Consistent marginals for the spin-½ Heisenberg J₁–J₂ chain with ring exchange

Each site n ∈ ℤ has a spin Sₙ of length ½ (ħ = 1), and

H = Σₙ [Sₙ·Sₙ₊₁ + 2 Sₙ·Sₙ₊₂ + 0.2 R(Sₙ, Sₙ₊₁, Sₙ₊₃, Sₙ₊₂)],

where R is the cyclic permutation of four spins plus its inverse. Bound the ground-state energy per site, e, by requiring a cluster's density matrix to look translation invariant.

Gaps and percentages come from the printed, rounded numbers, unless stated otherwise.

On S₁…S₆, sharing each term equally among its copies gives

K = (1/5) (S₁·S₂ + S₂·S₃ + S₃·S₄ + S₄·S₅ + S₅·S₆) + (1/2) (S₁·S₃ + S₂·S₄ + S₃·S₅ + S₄·S₆) + (1/15) [R(S₁, S₂, S₄, S₃) + R(S₂, S₃, S₅, S₄) + R(S₃, S₄, S₆, S₅)],

whose translates add up to H. The sectors of K begin at −1.0734 for total spin 0 (5 multiplets), −0.929 for 1 (9), −0.372 for 2 (5) and 1.15 for 3 (1). So e ≥ −1.074 (bounds are verified and rounded outwards). Averaged over translations, the true state has the same reduced density matrix (marginal) on S₁…S₅ and S₂…S₆, and minimizing ⟨K⟩ under that condition raises the bound to −0.958. To see what matters, each row below requires one more operator to have the same mean on all its copies in the cluster. Each was picked for its gain and simplicity, from up to 13 tried at that step.

operator | copies' means in the previous optimal density matrix | e ≥ | part of the full gain so far | lost if only this row is dropped (from unrounded values)
(Sₙ·Sₙ₊₂)(Sₙ₊₁·Sₙ₊₄) | 0.35, −0.13 | −0.979 | 82% | 27%
Sₙ·Sₙ₊₂ | −0.14, −0.21, −0.57, −0.59 | −0.975 | 85% | 13%
Sₙ·Sₙ₊₁ | −0.23, −0.05, 0.09, −0.11, −0.17 | −0.968 | 91% | 11%
(Sₙ·Sₙ₊₃)(Sₙ₊₁·Sₙ₊₂) | 0.075, 0.111, 0.090 | −0.959 | 99% | 8%

The multipliers of these conditions add terms that cancel between translates. Rounded, they give the certificate

K′ = 0.15 S₁·S₂ + 0.08 S₂·S₃ + 0.42 S₃·S₄ + 0.18 S₄·S₅ + 0.17 S₅·S₆ + 0.42 S₁·S₃ + 0.52 S₂·S₄ + 0.65 S₃·S₅ + 0.41 S₄·S₆ + 0.07 R(S₁, S₂, S₄, S₃) + 0.06 R(S₂, S₃, S₅, S₄) + 0.07 R(S₃, S₄, S₆, S₅) + 0.3 (S₁·S₃)(S₂·S₅) − 0.3 (S₂·S₄)(S₃·S₆) − 0.43 (S₁·S₄)(S₂·S₃) + 0.45 (S₂·S₅)(S₃·S₄) − 0.02 (S₃·S₆)(S₄·S₅).

The sectors of K′ begin at −0.96403 for total spin 0, −0.958 for 1, −0.637 for 2 and 1.15 for 3. So e ≥ −0.965. The last row's −0.959 uses the multipliers before rounding, and the full −0.958 uses all the conditions, in separate certificates.

Matrix-product states of bond dimension χ give e ≤ −0.694 (χ = 2), −0.833 (χ = 4), −0.852 (χ = 8), −0.860 (χ = 16) and −0.862 (χ = 32). The best product state found has −0.513, so the correlation energy is about 0.349. The table's three lower bounds impose no condition, equal means for the terms of H, and equal marginals. The gap from the third to −0.862 is given relative to the correlation energy.

cluster | states | no condition | terms of H | marginals | gap | time
S₁…S₄ | 16 | −1.336 | −1.3 | −1.3 | 126% | 0.01 s
S₁…S₅ | 32 | −1.073 | −1.017 | −1.017 | 44% | 0.05 s
S₁…S₆ | 64 | −1.074 | −0.983 | −0.958 | 28% | 0.06 s
S₁…S₇ | 128 | −1.011 | −0.955 | −0.951 | 26% | 0.08 s
S₁…S₈ | 256 | −1.021 | −0.951 | −0.951 | 26% | 0.1 s
S₁…S₉ | 512 | −0.964 | −0.912 | −0.905 | 12% | 0.2 s
S₁…S₁₀ | 1024 | −0.972 | −0.907 | −0.899 | 11% | 3 s

Hence −0.899 ≤ e ≤ −0.862. The lower bound comes from the marginals on S₁…S₁₀, by a separate certificate that is not printed. On S₁…S₁₀, operators outside H close 18% of the gap left at −0.907.

uncertified mean | optimum on 6 spins | on 10 | trial state
Sₙ·Sₙ₊₁ | −0.010 | −0.004 | −0.012
Sₙ·Sₙ₊₂ | −0.496 | −0.465 | −0.438
R(Sₙ, Sₙ₊₁, Sₙ₊₃, Sₙ₊₂) | 0.222 | 0.178 | 0.127
(Sₙ·Sₙ₊₂)(Sₙ₊₁·Sₙ₊₄) | −0.014 | −0.004 | −0.010
(Sₙ·Sₙ₊₃)(Sₙ₊₁·Sₙ₊₂) | 0.083 | 0.071 | 0.061

The optimum has entropy 1.99 bits on S₁…S₆ but 2.24 on S₁…S₅, a drop that no translation-invariant state can have. On S₁…S₁₀ the drop is 0.31 bits.

With coefficient g on O = R(Sₙ, Sₙ₊₁, Sₙ₊₃, Sₙ₊₂), equal marginals within S₁…S₈ and freshly optimized trial states with χ ≤ 16 give:

g | e ≥ | e ≤ | product state | gap | ⟨O⟩ at the optimum | in the trial state
0.1 | −0.976 | −0.875 | −0.514 | 28% | 0.279 | 0.177
0.2 | −0.951 | −0.860 | −0.513 | 26% | 0.235 | 0.126
0.3 | −0.929 | −0.854 | −0.512 | 22% | 0.191 | −0.733
0.4 | −1.009 | −0.933 | −0.511 | 18% | −0.949 | −0.848
0.6 | −1.235 | −1.114 | −0.510 | 20% | −1.280 | −0.945